Contact forces on a line: energy bounds for AAABC with masses 6 : 3 : 2

Particles on a continuous line, at zero total momentum, have H = Σpᵢ²/2mᵢ − Σgᵢⱼ δ(xᵢ − xⱼ), with ħ = 1, masses m_A = 6, m_B = 3 and m_C = 2, and couplings g_AA = 0, g_AB = 3, g_AC = 1 and g_BC = 2. Like particles are bosons. Bound the bottom E of the spectrum of AAABC, and test its stability.

Bounds given as decimals are rounded outwards (lower ones down, upper ones up), and decimal values of ε down. Percentages come from the printed numbers.

Pairs. If the kinetic energy is shared out as Σaᵢⱼpᵢⱼ², with pᵢⱼ conjugate to xᵢ − xⱼ, each attractive pair contributes at least −g²/4a. With μ the reduced mass, the naive a = 1/(8μ) drops the pairs' overall motion, and Hall and Post's a = (mᵢ + mⱼ)/(2μΣm) does not. Their optimized version also mixes spectators' momenta into each pᵢⱼ (particles are numbered alphabetically). Percentages are gaps to the best upper bound, relative to its size.
The attractive pairs AB, AC and BC get a = (1/16, 1/12, 5/48) and E ≥ 3 × (−36) + 3 × (−3) − 48/5 = −633/5 (188%), or a = (9/92, 8/69, 25/276) and E ≥ 3 × (−23) + 3 × (−69/32) − 276/25 ≥ −86.51 (97%). With p₁₄ = (p₁ − p₄)/2 − (11/81)(p₂ + p₃) − (5/81)p₅, p₁₅ = (p₁ − p₅)/2 + (31/165)(p₂ + p₃) + (37/165)p₄ and p₄₅ = (p₄ − p₅)/2 + (42/155)(p₁ + p₂ + p₃), the shares can be a = (0.18499, 0.087655, 0.17213), rounded down, and E ≥ −50.86 (16%).

Orderings. Cut space into the orderings of the particles, and split each contact's g into shares y and y′ for the two orderings that meet there. In one ordering, give the particles numbers u that step up by y from left to right. Completing the squares |∂ᵢΨ + 2mᵢuᵢΨ|², with Σmu shifted to 0, absorbs those shares and leaves the energy ε = −2[Σmu² − (Σmu)²/Σm], so E ≥ min ε. One choice is y = g/2. Another is Barta's, 2mᵢuᵢ = −∂ᵢ ln ψ for ψ = exp(−Σκᵢⱼ|xᵢ − xⱼ|) with κ = μg, and then ε is ψ's local energy. Mirror images are counted together.
Here κ = 0 (AA), 6 (AB), 3/2 (AC) and 12/5 (BC).
ordering | ε for y = g/2 | 2mu from ψ | its ε
AAABC | −705/23 | −15/2, −15/2, −15/2, 78/5, 69/10 | −2661/40
AAACB | −273/23 | −15/2, −15/2, −15/2, 21/10, 102/5 | −3381/40
AABAC | −2181/23 | −15/2, −15/2, 18/5, 9/2, 69/10 | −201/8
AABCA | −1857/23 | −15/2, −15/2, 18/5, 39/10, 15/2 | −801/40
AACAB | −741/23 | −15/2, −15/2, −9/10, −9/2, 102/5 | −645/8
AACBA | −1713/23 | −15/2, −15/2, −9/10, 42/5, 15/2 | −1041/40
ABAAC | −1893/23 | −15/2, −42/5, 9/2, 9/2, 69/10 | −1269/40
ABACA | −2613/23 | −15/2, −42/5, 9/2, 39/10, 15/2 | −213/8
ACAAB | −597/23 | −15/2, −39/10, −9/2, −9/2, 102/5 | −3249/40
BAAAC | −309/23 | −102/5, 9/2, 9/2, 9/2, 69/10 | −3453/40
Halving is limited by ABACA, where u = (0, 3/2, 3, 7/2, 4) and E ≥ −2[725/4 − (107/2)²/23] = −2613/23 (159%). Barta's choice is limited by BAAAC, and gives E ≥ −3453/40 (97%).

Best shares. Maximizing min ε, with y + y′ ≥ g at each contact, is a convex problem, whose solution is rounded here. The last column compares its multipliers with the orderings' probabilities in the best one-term trial state, each rounded so that they add up to 1.
ordering | y | ε | probability
AAABC | 0, 0, 2.52, −0.2 | −46.69 | 0.138 / 0.114
AAACB | 0, 0, 0.79, 2.2 | −46.46 | 0.065 / 0.047
AABAC | 0, 1.36, 0.48, 1.02 | −46.68 | 0.138 / 0.163
AABCA | 0, 1.59, 0.56, −0.02 | −46.59 | 0.076 / 0.104
AACAB | 0, 0.36, 0.21, 2.54 | −46.68 | 0.071 / 0.052
AACBA | 0, 0.33, 1.44, 0.46 | −46.35 | 0.065 / 0.081
ABAAC | 0.24, 1.64, 0, 1.11 | −46.49 | 0.140 / 0.163
ABACA | 0.37, 1.41, 0.67, −0.11 | −46.45 | 0.079 / 0.104
ACAAB | −0.03, 0.64, 0, 2.63 | −46.85 | 0.085 / 0.067
BAAAC | 2.76, 0, 0, 1.03 | −46.59 | 0.143 / 0.105
So E ≥ −46.85, and with six decimals in y, E ≥ −46.60 (6.1%, 0.09 s).

Upper bounds. The state exp(−Σ c × gap between neighbours) is continuous if each rate c depends only on the two groups that the gap separates, and an ordering then has weight Π1/c, as does its mirror image.
Barta's ψ has c = 15/2 (A|AABC), 102/5 (B|AAAC), 69/10 (C|AAAB), 15 (AA|ABC), 159/10 (AB|AAC), 57/5 (AC|AAB) and 45/2 (BC|AAA), and the weighted mean of its ε gives E ≤ −39.70. Rates (11, 17, 7, 18, 18, 14, 20) give −43.24, and a sum of six such terms gives −43.92 (9.4 s).

Result. The same method bounds the fragments, whose energies are the break-up thresholds. For the whole cluster, −46.60 ≤ E ≤ −43.92. The thresholds obey E(AAAB) ≥ −33.78, E(AABC) ≥ −29.60, E(AAB) + E(AC) ≥ −21.38 and E(ABC) + E(AA) ≥ −14.53, and the rest are no lower than the last, so AAABC is stable by at least 10.